Is there a gap in a weighted Fredkin chain?

Each site of an infinite chain has the states |u⟩, |d⟩, and H = Σhᵢ, where hᵢ acts on 3 consecutive sites as P₁ + 2P₂, with orthogonal projectors on
P₁: |udu⟩ − 2|uud⟩
P₂: |dud⟩ − 2|udd⟩
Bound Δ, the infimum of the positive spectrum over all finite defects and domain walls between zero-energy states.

All bounds are rounded outwards (lower ones down, upper ones up). The percentage width comes from the printed bounds, as does the percentage after “at least”, which is rounded down.

The moves conserve the count N(d). Up to period 3, the repeating patterns on which no term acts are u and d.

Upper bounds. H maps a finite defect in such patterns only to other shapes and positions of it, and any positive level among these is at least Δ (z is the Bloch phase per step, tried at ±1). A search of hundreds of defects for low levels gave these examples:
- …ddd u ddd… only hops, in steps of 1. On it 5H = 10 − 4z − 4z⁻¹. At z = 1 this is 2/5.
- …uuu d uuu… only hops, in steps of 1. On it 5H = 5 − 2z − 2z⁻¹. At z = 1 this is 1/5.

On 4 sites, h₁+h₂ splits the strings on which it acts into connected classes:
uuud uudu uduu: [[4,−2,0], [−2,5,−2], [0,−2,1]]/5, eigenvalues 0, 3/5, 7/5
uudd udud: [[12,−6], [−6,3]]/5, eigenvalues 0, 3
uddu duud dudu: [[8,0,−4], [0,4,−2], [−4,−2,3]]/5, characteristic polynomial x(25x² − 75x + 48), eigenvalues 0, (15 − √33)/10, (15 + √33)/10
uddd dudd ddud: [[8,−4,0], [−4,10,−4], [0,−4,2]]/5, eigenvalues 0, 6/5, 14/5

On 5 sites, h₁+h₂+h₃ has these lowest classes:
uuuud uuudu uuduu uduuu: [[4,−2,0,0], [−2,5,−2,0], [0,−2,5,−2], [0,0,−2,1]]/5, characteristic polynomial x(x − 1)(25x² − 50x + 17), eigenvalues 0, (5 − 2√2)/5, 1, (5 + 2√2)/5
uuudd uudud uuddu uduud ududu: [[12,−6,0,0,0], [−6,7,0,−2,0], [0,0,12,0,−6], [0,−2,0,5,−2], [0,0,−6,−2,4]]/5, characteristic polynomial x(625x⁴ − 5000x³ + 13275x² − 12900x + 3636), eigenvalues 0, 0.475, 1.24, 3.06, 3.23
udduu duuud duudu duduu: [[8,0,0,−4], [0,4,−2,0], [0,−2,5,−2], [−4,0,−2,3]]/5, characteristic polynomial x(25x³ − 100x² + 119x − 40), eigenvalues 0, 0.571, 1.34, 2.09
udddu duddu dduud ddudu: [[8,−4,0,0], [−4,10,0,−4], [0,0,4,−2], [0,−4,−2,3]]/5, characteristic polynomial x(25x³ − 125x² + 182x − 80), eigenvalues 0, 0.861, 1.32, 2.82
udddd duddd ddudd dddud: [[8,−4,0,0], [−4,10,−4,0], [0,−4,10,−4], [0,0,−4,2]]/5, characteristic polynomial x(x − 2)(25x² − 100x + 68), eigenvalues 0, (10 − 4√2)/5, 2, (10 + 4√2)/5

Lower bounds. Let εₘ be the least nonzero level of m consecutive terms with open ends. Terms more than 2 apart commute, so their products are ≥ 0, and ‖h‖ ≤ 2. Squaring the block and adding its translates, as Knabe did, then gives Δ ≥ (mεₘ − 2² × 2)/(m − 2), which no length below makes positive. More flexibly, a semidefinite program makes Σᵢⱼhᵢhⱼ/(m − |i − j|) − γΣhᵢ/m + Y⊗1 − 1⊗Y ≥ 0 on the block, where Y acts on the excited states of m − 1 terms, within each class of strings that they connect. Over all translates Y cancels and only distant products are missing, so H² ≥ γH and Δ ≥ γ.
m | largest matrix | εₘ ≥ | in the class of | unknowns in Y | γ | seconds
3 | 5 | 0.4343 | uuuud | 10 | fails (≈ −0.26) | 0.02
4 | 9 | 0.3527 | uuuuud | 44 | 0.113 | 0.07
5 | 14 | 0.3071 | uuuuuud | 168 | 0.127 | 0.1
6 | 28 | 0.2792 | uuuuuuud | 636 | 0.140 | 0.3
7 | 48 | 0.2507 | uuuuudddd | 2322 | 0.142 | 4
8 | 90 | 0.2348 | uuuuuudddd | 8564 | 0.143 | 111
9 | 165 | 0.2175 | uuuuuuddddd | – | not run | 0.2

What mattered at m = 6. Each version of that inequality is limited by a worst block state (uncertified), whose products at distance 0, 1, … add up to about the best γ, in units of its energy. With Y = 0 it has 22, 3, 43, 8, 19, 5% of its energy on successive terms, whereas Y forces equal shares.
version | % of its energy in the leading parts of h | products by distance | γ
Y = 0 | P₁: 96, P₂: 4 | 1.039, −0.198, −0.899, 0.013, 0.011, 0.0001 | none
no products beyond distance 2 | P₁: 85, P₂: 15 | 1.1542, −0.1580, −0.9375 | 0.0586
full | P₁: 94, P₂: 6 | 1.055, −0.113, −0.836, 0.024, 0.009, 0.001 | 0.140

So 0.143 ≤ Δ ≤ 1/5, a width of 29% of the upper bound. The level ε₉ exceeds Δ by at least 8.7%.